8 repelling beads joined by 7 springs into a tree

Classical beads a to h move in three dimensions. Each of the springs ab, bc, bg, bh, cd, cf, de has the energy r²/2, and each of the 28 pairs of beads adds −ln r, r being their distance. Springs can cross. Enclose the lowest energy E₀.

Bounds are rounded outwards (lower ones down, upper ones up), the best c down, and energies in other dimensions up. Unless stated otherwise, gaps come from the printed bounds.

For any w > 0, −ln r ≥ m(w) − wr²/2 with m = (1 + ln w)/2, and equality at w = 1/r². Giving each pair a weight w leaves Σ m(w) plus a quadratic form in the positions, with the matrix Ω = L − L(w), where L is the springs' graph Laplacian and L(w) that of the weights. So Ω ⪰ 0 proves E₀ ≥ Σ m(w).

Equal weights. The degrees are 1, 4, 3, 2, 1, 1, 1, 1, and det(λ − L) = λ(λ − 1)²(λ⁵ − 12λ⁴ + 49λ³ − 80λ² + 47λ − 8). Its lowest nonzero root, 0.2888, must cover the eigenvalue 8w of L(w), so w = 0.0361 and E₀ ≥ −32.51.

Paths. There are 7, 10, 8, 3 pairs at graph distances D = 1, 2, 3, 4. Try w = c/D². By Cauchy–Schwarz a pair's r² is at most D times the sum of r² along a shortest path, so it loads each spring there by c/D, shared equally among such paths. The loads, divided by c, are
bc: 1 + 5/2 + 7/3 + 3/4 = 6.5833
cd: 1 + 3/2 + 5/3 + 3/4 = 4.9167
ab bg bh: 1 + 3/2 + 2/3 + 1/4 = 3.4167
cf: 1 + 2/2 + 4/3 = 3.3333
de: 1 + 1/2 + 2/3 + 3/4 = 2.9167
Loads up to 1 keep Ω ⪰ 0, so c ≈ 0.1519. The unrounded c gives m ≈ −0.4423, −1.1354, −1.5409, −1.8286 and E₀ ≥ −32.27. Testing Ω directly allows c = 0.231, for −26.40.

Free weights. E is convex in the Gram matrix of the beads, so its minimum in 7 dimensions is easy to find, and its unrounded distances give the best w, here rounded down.
pairs | D | r | w | m | r in 3D
ab bg bh | 1 | 1.720 | 0.338 | −0.0424 | 1.71–1.72
bc | 1 | 2.952 | 0.114 | −0.5858 | 2.96
cd | 1 | 2.354 | 0.18 | −0.3574 | 2.36
cf | 1 | 1.510 | 0.438 | 0.0872 | 1.50
de | 1 | 1.611 | 0.385 | 0.0227 | 1.61
ac cg ch | 2 | 4.211 | 0.0563 | −0.9385 | 4.22
ag ah gh | 2 | 2.388 | 0.175 | −0.3715 | 2.37–2.40
bd | 2 | 5.175 | 0.0373 | −1.1444 | 5.18
bf | 2 | 3.938 | 0.0644 | −0.8713 | 3.94
ce | 2 | 3.965 | 0.0636 | −0.8776 | 3.97
df | 2 | 2.689 | 0.138 | −0.4903 | 2.67
ad dg dh | 3 | 6.338 | 0.0248 | −1.3485 | 6.13–6.46
af fg fh | 3 | 5.108 | 0.0383 | −1.1312 | 4.94–5.45
be | 3 | 6.757 | 0.0219 | −1.4106 | 6.77
ef | 3 | 4.105 | 0.0593 | −0.9126 | 4.09
ae eg eh | 4 | 7.879 | 0.0161 | −1.5645 | 7.60–8.03
Ω has the diagonal 0.177, 2.748, 2.036, 1.185, 0.422, 0.185, 0.177, 0.177, and exact elimination finds only the positive pivots 0.177, 0.265, 0.302, 0.301, 0.0006, 0.0006, 0.0008. So E₀ ≥ −22.730. Weights of 14 digits (<0.01 s) give −22.708, and with the best of 150 descents in 3D,
−22.708 ≤ E₀ ≤ −22.696.

Relative to the spring energy, which the virial theorem fixes at 14, the gap is 70% with equal weights, 68% with paths, 26% with the best c and 0.086% with free weights. The relaxed optimum spans 4 dimensions (numerically), with Σx² = 66.6, 4.06, 2.85, 2.85 along its principal axes. The trial has Σx² = 67.0, 6.73, 2.87. Of the gap, from unrounded values, 0.2% is the quadratic form Ω, and the tangents lose 99.8%, led by the rows of af (61.7%), ae (19.1%) and ad (17.1%). The best energies found in 1D (−20.418) and in 2D (−22.454) obey the same bound.